A wire network of four cells at flux 1/8 per square

1 2 2 · ·
3 2 2 · ·
2 2 2 4 4

Equal digits mark the unit squares of one cell, and thin wires follow the cells' outlines. With f = 1/8 flux quanta per square, bound the lowest eigenvalue λ of (−i d/ds − a)², where a is the vector potential along a wire and junctions are Kirchhoff. In a superconductor, λ sets the Little–Parks shift of Tc.

Bounds are rounded outwards (lower ones down, upper ones up). Percentages come from the printed bounds.

From the picture's lower left corner, the junctions are at A(1, 3), B(0, 2), C(1, 2), D(0, 1), E(3, 1), F(3, 0). A ring of length P whose flux is δ from an integer costs at least (2πδ/P)². Share out each wire's kinetic energy among rings:

cells enclosed | wires | P | flux | level | share | share×level ≥
1 | AB AC BC | 4 | 1/8 | π²/256 | 1/5 | 0.0077
2 | AC AE CD DF EF | 12 | 7/8 | π²/2304 | 3/10 | 0.0012
3 | BC BD CD | 4 | 1/8 | π²/256 | 1/5 | 0.0077
4 | EF EF′ | 6 | 1/4 | π²/144 | 3/10 | 0.0205
1, 3 | AB AC BD CD | 6 | 1/4 | π²/144 | 1/10 | 0.0068
1, 2, 3, 4 | AB AE BD DF EF′ | 16 | 11/8 | 9π²/4096 | 7/10 | 0.0151

No wire's shares may exceed 1 in all, and each wire collects share×level from every ring through it. The phase θ is for later.

wire | cells beside it | ℓ | θ = 2πf∫x dy | share used | cost per probability
AB | 1 | 2 | 0 | 1 | 0.0077 + 0.0068 + 0.0151 = 0.0296
AC | 1, 2 | 1 | −π/4 | 3/5 | 0.0077 + 0.0012 + 0.0068 = 0.0157
AE | 2 | 4 | −3π/2 | 1 | 0.0012 + 0.0151 = 0.0163
BC | 1, 3 | 1 | 0 | 2/5 | 0.0077 + 0.0077 = 0.0154
BD | 3 | 1 | 0 | 1 | 0.0077 + 0.0068 + 0.0151 = 0.0296
CD | 2, 3 | 2 | −π/4 | 3/5 | 0.0012 + 0.0077 + 0.0068 = 0.0157
DF | 2 | 4 | 0 | 1 | 0.0012 + 0.0151 = 0.0163
EF | 2, 4 | 1 | −3π/4 | 3/5 | 0.0012 + 0.0205 = 0.0217
EF′ | 4 | 5 | −5π/4 | 1 | 0.0205 + 0.0151 = 0.0356

The cheapest wire bounds the whole, so λ ≥ 0.0154, set by BC. From above, London's trial state has constant modulus. If its phase winds (0, 1, 0, 0) times around the cells, its loop currents 2πj obey Kirchhoff's equations, with lengths as resistances and winding − flux as the source:

4j₁ − j₂ − j₃ = −1/8
−j₁ + 12j₂ − 2j₃ − j₄ = 1 − 7/8
−j₁ − 2j₂ + 4j₃ = −1/8
−j₂ + 6j₄ = −1/4

Thus j ≈ (−0.043295, −0.004072, −0.044110, −0.042345), and Σj×(right side) ≈ 0.021003. Times 4π², over the total length 21, this gives λ ≤ 0.03949. The windings (0, 1, 0, 1) give the next-lowest value, 0.1987.

Solving on each wire gives an exact count. The levels below k² number Σ⌊kℓ/π⌋ plus the negative pivots of the Hermitian matrix with diagonal Σ cot kℓ and off-diagonals −Σexp(iθ)/sin kℓ.

Here every kℓ is below π, so only the pivots count.

k | pivots, A to F | count
0.1948 | 8.52, 11.8, 5.96, 2.34, 5.89, 0.0022 | 0
0.1949 | 8.51, 11.8, 5.96, 2.34, 5.89, −0.0021 | 1

The count gives 0.037947 ≤ λ ≤ 0.037987. The rings reach 41% of that upper bound, and London's exceeds it by 4.0%.

The three methods at this and other fields:

flux f | rings' bound, best shares | λ | London's bound | windings
1/12 | 0.0175 | 0.0342 to 0.0343 | 0.0346 | (0, 1, 0, 0)
1/8 | 0.0162 | 0.037947 to 0.037987 | 0.0395 | (0, 1, 0, 0)
1/6 | 0.0544 | 0.0925 to 0.0926 | 0.0975 | (0, 1, 0, 0)
1/4 | 0.0354 | 0.121 to 0.122 | 0.158 | (0, 2, 0, 0)
1/3 | 0.0277 | 0.108 to 0.109 | 0.202 | (0, 3, 0, 1)
5/12 | 0.0281 | 0.0579 to 0.0580 | 0.208 | (1, 3, 0, 1)
1/2 | 0.0246 | 0.0423 to 0.0424 | 0.218 | (0, 3, 1, 1)